Temple and Schur bounds for Fe₄ as a sulfide-bridged cubane

All 4 sites are Fe³⁺ (s = 5/2). H = Σ J Sᵢ·Sⱼ over 6 bonds (model values, cm⁻¹):
J = 300 on 2–4
J = 250 on 1–2, 1–3, 2–3, 3–4
J = 200 on 1–4
Bound E(S), the lowest energy of total spin S, and find the ground state's spin.

Bounds are rounded outwards (lower ones down, upper ones up), and the squared elements w and the terms of Schur's sum are rounded up. Errors and differences come from the printed numbers.

With S(…) summing spins, H is H₀ = 200 S₁·S₄ + 250 S(1,4)·S₃ + 250 S(1,3,4)·S₂ plus V = 50 S₂·S₄. If S(1,4) and S(1,3,4) have spins a and b, H₀ has Kambe's levels ε = −25 a(a+1) + 125 S(S+1) − 3937.5. Also 50 S₂·S₄ ≥ −50×(5/2)×(5/2 + 1) = −437.5.

By Weyl, a sector's nth level is at least its nth ε − 437.5; ρ is this bound for n = 2. Its first Kambe state has ⟨H⟩ = η ≥ E, where each bond of V adds J × projection factors × the dot product of the groups it joins. V's squared elements w to other states follow from 6j symbols, and only nonzero ones are listed. Temple gives E ≥ η − Σw/(ρ − η) if η < ρ. The Schur complement gives E ≥ L if L < ρ and Σ w/(ε − 437.5 − L) ≤ η − L.

S = 0, 6 multiplets: (a, b) = (5, 5/2) at ε = −4687.5, (4, 5/2) at −4437.5, (3, 5/2) at −4237.5, (2, 5/2) at −4087.5, …
  η = −4687.5 + 50×(6/7)×(−35/4) = −5062.5, and ρ = −4875.
  To (4, 5/2) at −4437.5: w = 50²×275/144 < 4775
  Temple: E ≥ −5062.5 − 4775/187.5 ≥ −5088.0.
  Schur: L = −5085.3 works, as 4775/210.3 ≤ 22.71 ≤ 22.8.

S = 1, 15 multiplets: (a, b) = (5, 5/2) at ε = −4437.5, (5, 7/2) at −4437.5, (4, 3/2) at −4187.5, (4, 5/2) at −4187.5, …
  η = −4437.5 + 50×(6/7)×(−31/4) = −66775/14, between −4769.65 and −4769.64. The lowest ε is degenerate, so Weyl's E ≥ −4875 stands.

Diagonalization certifies −5075.6210 ≤ E(0) ≤ −5075.6209. Errors from that upper end, relative to η − E ≈ −5062.5 + 5075.6209 = 13.1209, with Schur and Ritz keeping the lowest Kambe states exactly:
  Weyl: ≥ −5125 (376%)
  Temple: ≥ −5088.0 (94%)
  1 state: ≥ −5085.3 (74%), ≤ −5062.5 (100%)
  2 states: ≥ −5076.18 (4.3%), ≤ −5074.82 (6.1%)
  3 states: ≥ −5075.647 (0.20%), ≤ −5075.579 (0.32%)
  5 states: ≥ −5075.6211 (<0.01%), ≤ −5075.6208 (<0.01%)
Second-order perturbation theory, −5062.5 − 4775/250 ≈ −5081.6, is too low by 46% of η − E.

For other spins Weyl gives E(2) ≥ −4375 from (5, 5/2), E(3) ≥ −3625 from (5, 5/2), E(4) ≥ −2625 from (5, 5/2), and no less for the rest. So S = 0 is lowest, by between −4875 + 5075.6209 = 200.6209 and −4769.64 + 5075.621 = 305.981 cm⁻¹.